Quantum bond vibrations in an acyclic C₁₃H₁₅⁻ skeleton

In a Su–Schrieffer–Heeger model without Coulomb terms, 14 π electrons in all, each of spin ½, move on 13 carbon atoms, bonded along 1–2–3–4–5–6–7–8–9–10, 4–13, 7–11–12. The one-electron matrix h has −t on each of the 12 bonds, and each t is the coordinate of its own untruncated oscillator, with the potential (t − 1)²/κ and the quantum ω. In units of an unstrained bond's hopping, κ = 0.4 and ω = 0.05. Enclose the ground energy E, counted from the free oscillators' zero-point energy.

Bounds are rounded outwards (lower ones down, upper ones up), and both terms of a bond's energy are rounded so as to lower it. The tables' gaps come from the printed numbers.

At t = 1, det(x + h) = x(x¹² − 12x¹⁰ + 53x⁸ − 107x⁶ + 100x⁴ − 37x² + 3). The occupied Hückel levels are −2.113, −1.869, −1.340, −1.215, −0.811, −0.332, 0, which before rounding give −15.361. A Lewis structure that doubles 2–3, 4–13, 5–6, 7–8, 9–10, 11–12, at t = 1.4, gives E ≤ −6·2.4 = −14.4.

At any geometry the electrons' energy is at least −tr|X| + μ, with X = h − μ, and tr|X| ≤ tr(A + XA⁻¹X)/2 for every matrix A > 0. That is quadratic in the t's, so H lies above a set of softened harmonic oscillators. For μ = 0 and a diagonal A, each atom adds −A/2. A bond gains −ct², with c the mean of 1/A on its two atoms, and its ground energy is −c/(1 − κc) + (ω/2)(√(1 − κc) − 1).
A = 1.8, as in McClelland's bound, gives E ≥ −13·0.9 − 12(0.7143 + 0.003) = −20.3076. Better, take A = 1.3 on the four atoms with one bond, 1.8 on the seven atoms with two bonds and 2.2 on the two atoms with three bonds:
three bonds of type 1–2: c = 155/234, 1 − κc = 86/117, energy −0.9012 − 0.0036
one bond of type 1–3: c = 175/286, 1 − κc = 108/143, energy −0.8102 − 0.0033
three bonds of type 2–2: c = 5/9, 1 − κc = 7/9, energy −0.7143 − 0.003
five bonds of type 2–3: c = 50/99, 1 − κc = 79/99, energy −0.633 − 0.0027
So E ≥ −(4·1.3 + 7·1.8 + 2·2.2)/2 − 3·0.9048 − 1·0.8135 − 3·0.7173 − 5·0.6357 = −19.9583.

From above, relaxing the bonds to t = 1 + κp, with p the bond order, moves the levels to −2.60, −2.31, −1.71, −1.57, −1.10, −0.51, 0, at an elastic cost of 2.140. From the unrounded levels, that determinant gives E ≤ −17.477, and mixing in states with one phonon and one electron–hole pair gives E ≤ −17.489 (20 ms). The unrounded levels' HOMO–LUMO gap goes from 0.332 to 0.509. The tables give upper minus lower bound relative to the upper bound's gain over Hückel, here 2.128. The choice A = |X|, with μ at the Fermi level, makes the inequality exact at one geometry. At the relaxed one its diagonal is 1.13, 1.76, 1.43, 2.03, 1.56, 1.61, 1.91, 1.52, 1.74, 1.20, 1.70, 1.25, 1.04. The first two rows are worked above, and each later bound is a separate certificate with a full matrix A.
A | E ≥ | gap
a number | −20.3076 | 132%
by number of bonds | −19.9583 | 116%
|X| with every t ≈ 1.26 | −17.789 | 14%
|X| at the relaxed geometry | −17.554 | 3.1%
optimized (40 ms) | −17.552 | 3.0%

At the relaxed geometry the comparison potential touches the true one and is convex, so for classical nuclei that geometry is the global minimum (to 10⁻⁶ in energy). The optimized A leaves frequencies of 0.55, 0.58, 0.64, 0.69, 0.73, 0.75, 0.78, 0.85, 0.87, 0.87, 0.89, 0.90 times ω. Against the determinant it loses 0.075, 2.4% of that in the potential's minimum and 97.6% in zero-point energy, while the phonon admixture gains 0.012. Uncertified:
bonds | Hückel p | relaxed t | mean t in the lower bound
1–2 | 0.78 | 1.32 | 1.32
2–3 | 0.59 | 1.23 | 1.23
3–4 | 0.52 | 1.21 | 1.21
4–5, 7–11 | 0.43 | 1.15 | 1.16
4–13 | 0.71 | 1.30 | 1.29
5–6 | 0.80 | 1.34 | 1.33
6–7 | 0.47 | 1.17 | 1.17
7–8 | 0.69 | 1.30 | 1.29
8–9 | 0.51 | 1.18 | 1.19
9–10 | 0.85 | 1.35 | 1.35
11–12 | 0.89 | 1.37 | 1.36

one change | range of relaxed t | E ≥, relaxed A | E ≥, optimized A | E ≤ | gap
ω = 0.03 | as above | −17.523 | −17.523 | −17.484 | 1.8%
ω = 0.3 | as above | −17.935 | −17.885 | −17.544 | 16%
ω = 0.5 | as above | −18.241 | −18.126 | −17.580 | 25%
ω = 1 | as above | −19.004 | −18.673 | −17.650 | 45%
κ = 0.1 | 1.04 to 1.09 | −15.908 | −15.907 | −15.889 | 3.4%
κ = 0.2 | 1.08 to 1.18 | −16.455 | −16.454 | −16.420 | 3.2%
κ = 0.3 | 1.12 to 1.27 | −17.003 | −17.002 | −16.953 | 3.1%
κ = 1.2 | 1.37 to 2.14 | unstable | −22.036 | −21.869 | 2.6%
κ = 1.5 | 1.42 to 2.43 | unstable | −23.772 | −23.548 | 2.7%